Rydberg blockade on a 23-site patch of the honeycomb lattice, at detuning Δ = 1

23 atoms sit on a triangular grid of spacing 1 (dots are empty):
 1   .   .   .
   2   3   .   4
 5   .   6   7
   8   9   .  10
11   .  12  13
  14  15   .  16
17   .  18  19
  20  21   .  22
23   .   .   .
A radius of 1.3 blockades 27 pairs. No such pair may be doubly excited. In units of half the Rabi frequency, H = −Σ σˣᵢ − Δk on the allowed configurations, where k counts excited atoms and Δ = 1. Bound the lowest energy E₀.

Bounds, including those on Hψ/ψ, ⟨k⟩ and the cliques' levels, are rounded outwards (lower ones down, upper ones up). Widths come from the printed bounds.

Keeping the blockade only inside the cliques {1,2}, {3,6}, {4,7}, {5,8}, {9,12}, {10,13}, {11}, {14,17}, {15}, {16}, {18,21}, {19,22}, {20,23} enlarges the space, which can only lower the energy. Each clique is then a superatom whose drive grows as √size, with lowest level −(1 + √(1 + 4×2))/2 = −2 and −(1 + √(1 + 4×1))/2 > −1.619, so E₀ ≥ −10×2 − 3×1.619 = −24.857.

Off-diagonal elements are ≤ 0, so E₀ ≥ min Hψ/ψ for any ψ > 0 (Barta). The N(k) configurations with k excitations leave at most F(k) atoms free to be excited. Take ψ = 1.08ᵏ. Then Hψ/ψ (last column) is lowest for an excited set that leaves the most free:
k | N | F | −k/1.08 − k − 1.08F ≥
0 | 1 | 23 | −24.84
1 | 23 | 21 | −24.61
2 | 226 | 19 | −24.38
3 | 1247 | 17 | −24.14
4 | 4277 | 16 | −24.99
5 | 9557 | 14 | −24.75
6 | 14,235 | 12 | −24.52
7 | 14,295 | 10 | −24.29
8 | 9724 | 8 | −24.05
9 | 4457 | 7 | −24.9
10 | 1342 | 5 | −24.66
11 | 249 | 3 | −24.43
12 | 25 | 1 | −24.2
13 | 1 | 0 | −25.04
So this ψ gives E₀ ≥ −25.04. From above, ψ = 1.4ᵏ weights the rows by N×1.96ᵏ, mostly k = 5 (3.3%), k = 6 (9.6%), k = 7 (18.9%), k = 8 (25.3%), k = 9 (22.7%), k = 10 (13.4%) and k = 11 (4.9%). The unrounded weights give ⟨k⟩ ≥ 8.1657, so E₀ ≤ −(1 + 2/1.4)⟨k⟩ ≤ −19.83.

Now let ψ be any function of k. Barta gives E₀ ≥ −24.5 if every ratio r(k) = ψ(k+1)/ψ(k) has F(k)r(k) ≤ 24.5 − k − k/r(k−1). Rounding each down:
  r(0) = 24.5/23 → 1.065
  r(1) = (24.5 − 1 − 1/1.065)/21 → 1.074
  r(2) = (24.5 − 2 − 2/1.074)/19 → 1.086
  r(3) = (24.5 − 3 − 3/1.086)/17 → 1.102
  r(4) = (24.5 − 4 − 4/1.102)/16 → 1.054
  r(5) = (24.5 − 5 − 5/1.054)/14 → 1.054
  r(6) = (24.5 − 6 − 6/1.054)/12 → 1.067
  r(7) = (24.5 − 7 − 7/1.067)/10 → 1.093
  r(8) = (24.5 − 8 − 8/1.093)/8 → 1.147
  r(9) = (24.5 − 9 − 9/1.147)/7 → 1.093
  r(10) = (24.5 − 10 − 10/1.093)/5 → 1.07
  r(11) = (24.5 − 11 − 11/1.07)/3 → 1.073
  r(12) = (24.5 − 12 − 12/1.073)/1 → 1.316
and finally 24.5 − 13 − 13/1.316 ≈ 1.6 ≥ 0. This is a tridiagonal eigenproblem with squared off-diagonals (k+1)F(k) = 23, 42, 57, 68, 80, 84, 84, 80, 72, 70, 55, 36, 13. Rayleigh's upper bound replaces F(k) by its mean (k+1)N(k+1)/N(k), giving 23, 2²×226/23 ≈ 39.3, 3²×1247/226 ≈ 49.7, 4²×4277/1247 ≈ 54.9, 5²×9557/4277 ≈ 55.9, 6²×14235/9557 ≈ 53.6, 7²×14295/14235 ≈ 49.2, 8²×9724/14295 ≈ 43.5, 9²×4457/9724 ≈ 37.1, 10²×1342/4457 ≈ 30.1, 11²×249/1342 ≈ 22.5, 12²×25/249 ≈ 14.5, 13²×1/25 ≈ 6.76.

Or each excited atom brings its own factor:
atoms | neighbours | factor | true occupation ≈
1, 23 | 1: {2} | 1.23 | 0.72
4, 22 | 4: {7} | 1.26 | 0.67
3, 21 | 3: {2,6} | 1.23 | 0.66
5, 17 | 5: {2,8} | 1.23 | 0.71
10, 16 | 10: {7,13} | 1.26 | 0.62
11 | 11: {8,14} | 1.23 | 0.70
2, 20 | 2: {1,3,5} | 0.75 | 0.003
6, 18 | 6: {3,7,9} | 0.75 | 0.04
7, 19 | 7: {4,6,10} | 0.72 | 0.03
8, 14 | 8: {5,9,11} | 0.75 | 0.004
9, 15 | 9: {6,8,12} | 1.23 | 0.60
12 | 12: {9,13,15} | 0.75 | 0.05
13 | 13: {10,12,16} | 0.72 | 0.04
Of the 59,659 configurations, none is worse than the first of these three:
  none excited, all free: −9×1.23 − 7×0.75 − 4×1.26 − 3×0.72 ≥ −23.520
  {1,3,5,9,11,15,17,21,23} excited, {4,7,10,13,16,19,22} free: −9 − 9/1.23 − 4×1.26 − 3×0.72 ≥ −23.518
  {2,4,6,8,10,12,14,16,18,20,22} excited, none free: −11 − 7/0.75 − 4/1.26 ≥ −23.508
So E₀ ≥ −23.520, against −25.04 with one factor.

Barta's and Rayleigh's bounds, each optimized separately, with parameters counted after symmetry and widths relative to the 8.3491 that driving provably gains below −13:
  ψ(k), from the two tridiagonal eigenvalues (13 parameters): [−24.4914, −19.8988], 55%
  a factor per excited atom (13 parameters, 0.3 s): [−23.5025, −21.3200], 26%
  × a function of k (25 parameters, 0.8 s): [−23.0696, −21.3222], 21%
  × a factor per free atom (36 parameters, 3 s): [−21.6066, −21.3461], 3.1%
  × pair factors at distance 2 in the blockade graph (55 parameters, 8 s): [−21.5065, −21.3464], 1.9%
  eigenvector (all 59,659 configurations, 0.4 s): [−21.3492, −21.3491]

Eigenvectors also give E₀ ≥ −19.2369 at Δ = 0.75 and −23.6578 at 1.25. By concavity in Δ, the ground state's ⟨k⟩ lies between 4(21.3491 − 19.2369) = 8.4488 and 4(23.6578 − 21.3491) = 9.2348.